Vibrational levels v = 0 to 6 of ⁷⁸Se¹⁹F

The ²Π state of ⁷⁸Se¹⁹F, not rotating and with electron spin ignored, is modelled in cm⁻¹ on the whole line by

H = −3.576 d²/dx² + V, V = 33650y² − 600y³ + 2200y⁴ − 700y⁵, y = 1 − e⁻ˣ < 1.

Here x = 1.8(r − 1.747) for a bond length r in Å, and the reduced mass 15.274 u gives the kinetic coefficient K = 3.576. V was fitted to CCSD(T)/def2-TZVPP energies from 1.56 to 2.08 Å (rms error 1 cm⁻¹ about its unrounded minimum) and made to keep a single well outside that range; the rounded numbers define H.

Enclose the eigenvalues E₀ < … < E₆. Could a single Morse curve have these 7 levels? All claims are about this model, not about experiment.

Bounds, including derived ones and any figure marked "at least", are rounded outwards (lower ones down, upper ones up). Unless stated otherwise, widths and differences come from the printed numbers.

A lower bound on E₆ from a trial function needs one on E₇ first. The Morse curve M = 33900(y − 0.0007)² − 11 lies under V, since V − M ≈ 10.98 + 47.46y − 250y² − 600y³ + 2200y⁴ − 700y⁵ is never negative for y ≤ 1 (Sturm's theorem). Its levels, 695.8642(v + ½) − 3.576(v + ½)² − 11, are lower bounds by the min–max principle: E₀ ≥ 336.0, E₁ ≥ 1024.7, E₂ ≥ 1706.3, E₃ ≥ 2380.7, E₄ ≥ 3047.9, E₅ ≥ 3708.0, E₆ ≥ 4361.0 and E₇ ≥ 5006.8.

As trial functions take φ_v = exp(−(96.82 − v)x − 97.4e⁻ˣ) L_v^(193.64 − 2v)(194.8e⁻ˣ), with L a Laguerre polynomial. They are the eigenfunctions of a Morse curve close to 33925(y − 0.000821)², and their mean energies ε and variances σ² are rational. Kato's inequalities, ε − σ²/(β − ε) ≤ E_v ≤ ε + σ²/(ε − α) for E_(v−1) ≤ α < ε < β ≤ E_(v+1), pass each level's best bound so far to its neighbour. Going down, the first step is 4368.4873 − 68.823/(5006.8 − 4368.4873) for E₆. Going up from E₀ ≤ 346.171, the first step is 1033.2836 + 27.53/687.1126 for E₁.

v | ε | σ² | lower | upper
0 | 346.1702 | 13.08 | 346.151 | 346.171
1 | 1033.2836 | 27.53 | 1033.243 | 1033.324
2 | 1713.7269 | 31.96 | 1713.679 | 1713.774
3 | 2387.4843 | 31.26 | 2387.437 | 2387.531
4 | 3054.5402 | 31.88 | 3054.491 | 3054.588
5 | 3714.8795 | 41.50 | 3714.815 | 3714.943
6 | 4368.4873 | 68.823 | 4368.379 | 4368.593

Lehmann's method uses all functions at once: if (H − λ)(H − 5006.8) is negative on a j-dimensional space, at least j levels lie between λ and 5006.8, and as at most 7 lie below that, E_(7−j) > λ. Take exp(−(90.82 + k)x − 97.4e⁻ˣ) for k = 0, …, N − 1, which span φ₀ to φ₆ at N = 7. With Ritz values from above, the widths for some of the levels, in parts per million of the fundamental (687.1 cm⁻¹), are as follows. The first row is the table above, and the others are taken before rounding. Only the first row's time includes optimizing the exponents.

functions | E₀ | E₁ | E₃ | E₄ | E₅ | E₆ | time
one each | 29 | 120 | 140 | 140 | 190 | 310 | 600 ms
N = 7 | <0.001 | 0.028 | 4.1 | 12 | 36 | 140 | 9 ms
N = 11 | <0.001 | <0.001 | <0.001 | <0.001 | 0.0034 | 0.34 | 10 ms
N = 15 | <0.001 | <0.001 | <0.001 | <0.001 | <0.001 | <0.001 | 20 ms

For v = 2, 3 and 4, ε is provably below E_v (by up to 0.0030), so the mean alone would have been a false upper bound. The best of these enclosures for ⁷⁸Se¹⁹F, rounded outwards, are:

v | E_v | E_v − 2E_(v−1) + E_(v−2)
0 | [346.15378, 346.15379] | –
1 | [1033.27691, 1033.27692] | –
2 | [1713.72714, 1713.72715] | [−6.67292, −6.67288]
3 | [2387.48730, 2387.48731] | [−6.69009, −6.69005]
4 | [3054.54071, 3054.54072] | [−6.70677, −6.70673]
5 | [3714.87117, 3714.87118] | [−6.72297, −6.72293]
6 | [4368.46297, 4368.46298] | [−6.73868, −6.73864]

A Morse spectrum has equal second differences, so these levels are not one. Extrapolating it from the lowest three gives 15E₂ − 24E₁ + 10E₀ for v = 6. That lies in [4368.79882, 4368.79931], and is too high by at least 0.33 cm⁻¹.

Gaps and ratios use the printed bounds unless stated. Intermediate decimals and uncertified values are each rounded from full precision.